Three proposed lower bounds for I⁸⁺

In atomic units and in the continuum, 45 electrons around a fixed charge 53 have H = Σ (pᵢ²/2 − 53/rᵢ) + Σ 1/rᵢⱼ, with 990 pairs. E is the lowest energy.
Test these claims.
(a) 1/rᵢⱼ ≥ 1/(rᵢ + rⱼ) ≥ (1/rᵢ + 1/rⱼ)/4 reduces the nuclear charge by 44/4, and filling shells gives E ≥ −42²·(2 + 8/4 + 18/9 + 17/16)/2.
(b) The repulsion is at least the Hartree energy, and so at least its tangent at a cloud with potential 45(1/r − 7.3/(e^(7.3r) − 1)), whose self-energy is below 45²·7.3/7. The screened levels sum to at least −5175.0, so E ≥ −5175.0 − 45²·7.3/7.
(c) Bazley's projection gives a pair a repulsion of at least 848/35, from ⟨r₁₂⟩ = 35/848. With 990 pairs added to the bare shells, E ≥ −(2809/2)·(2 + 8/4 + 18/9 + 17/16) + 990·848/35.

Final and intermediate bounds are rounded outwards (lower ones down, upper ones up) unless marked otherwise, with their coefficients rounded in the safe direction. The gap comes from the printed bounds.

1. A trial state. For this bound, take the filling 1s² 2p⁶ 2s² 3d¹⁰ 3s² 3p⁶ 4f¹⁴ 4s² 4p¹, which needn't be the atom's own. Average over determinants and drop exchange. By Newton's theorem each pair repels by at most ⟨1/r⟩ of its later member, so each subshell sees a point charge Z* and can be hydrogenic. Within a nodeless one there is a further factor 1 − C(4n, 2n)/16ⁿ, at most 5/8 for 1s, 0.73 for 2p, 0.78 for 3d and 0.81 for 4f. Some combination of hydrogenic 2p, 3p and 4p is orthogonal to the 2p and 3p already chosen, and serves as 4p with energy at most −Z*²/32; likewise for 2s, 3s, 3p and 4s.
1s²: Z* = 53 − 5/16 = 52.6875, energy −2·52.6875²/2 ≤ −2775
2p⁶: Z* = 53 − 2 − 2.5·0.73 = 49.175, energy −6·49.175²/8 ≤ −1813
2s²: Z* = 53 − 8 − 0.5 = 44.5, energy −2·44.5²/8 ≤ −495
3d¹⁰: Z* = 53 − 10 − 4.5·0.78 = 39.49, energy −10·39.49²/18 ≤ −866
3s²: Z* = 53 − 20 − 0.5 = 32.5, energy −2·32.5²/18 ≤ −117
3p⁶: Z* = 53 − 22 − 2.5 = 28.5, energy −6·28.5²/18 ≤ −270
4f¹⁴: Z* = 53 − 28 − 6.5·0.81 = 19.735, energy −14·19.735²/32 ≤ −170
4s²: Z* = 53 − 42 − 0.5 = 10.5, energy −2·10.5²/32 ≤ −6.8
4p¹: Z* = 53 − 44 = 9, energy −9²/32 ≤ −2.5
The sum is −6515.3, and rounding up, E ≤ −6515.

2. A bound that holds. The bare shells give −(2809/2)·(2 + 8/4 + 18/9 + 17/16) ≥ −9920. Let v = δ/(e^(δr) − 1). Lowering the centrifugal 1/r² to v² + δv makes −53v solvable (Eckart), with levels −(53/n − nδ/2)²/2 for all ℓ < n. Once n²δ ≥ 106 a level counts as 0, which is higher. Their filled sum is at least
S = −(53 − δ/2)² − 4(53/2 − δ)² − 9(53/3 − 3δ/2)² − (17/2)(53/4 − 2δ)² = −317417/32 + 2385δ/2 − 117δ²/2.
A cloud with potential Q(1/r − v) turns p²/2 − 53/r into Q/53 of the screened operator plus 1 − Q/53 of the bare one, and each is filled separately. The kernel (1 − e^(−μr))/r < 1/r is positive definite, and completing its square about a potential u(r)/r with u(0) = 0 gives Σ 1/rᵢⱼ ≥ Σ u(rᵢ)/rᵢ − ½∫(u′² + u″²/μ²)dr − 45μ/2. For u = Q(1 − rv) the integral term is Q²(δ + δ³/(5μ²))(15 − π²)/36, and (15 − π²)/36 < 1/7. The rows show the best Q from a scan of integers, and one other.
Q = 45, μ = 1.7δ: E ≥ (45/53)S − (8/53)·9920 − (2025/7 + 2025/(35·1.7²) + 45·1.7/2)δ ≥ −9920 + 664.9δ − 49.67δ², at least −7695 for δ = 6.7.
Q = 52, μ = 1.9δ: E ≥ (52/53)S − (1/53)·9920 − (2704/7 + 2704/(35·1.9²) + 45·1.9/2)δ ≥ −9920 + 719.5δ − 57.40δ², at least −7666 for δ = 6.3.

3. The claims.
(a) comes to −6230 (rounded down), and is false: the trial state lies at least 285 below it. The second inequality is reversed: at the radii 1/53 and 16/53 its sides are 3.12 and 14.1.
(b) comes to about −7287, which the bounds here don't decide. The argument fails. The Hartree energy counts 45²/2 pairs where there are 990, and knows nothing of exchange or correlation. Step 2 pays for that through μ.
(c) comes to 14067 (rounded down), and is false: the trial state lies at least 20582 below it. The projection only counts pairs with both electrons in 1s, and at most one of the 990 is there.

Result: −7666 ≤ E ≤ −6515. The gap is 17.7% of the trial state's total binding, 6515.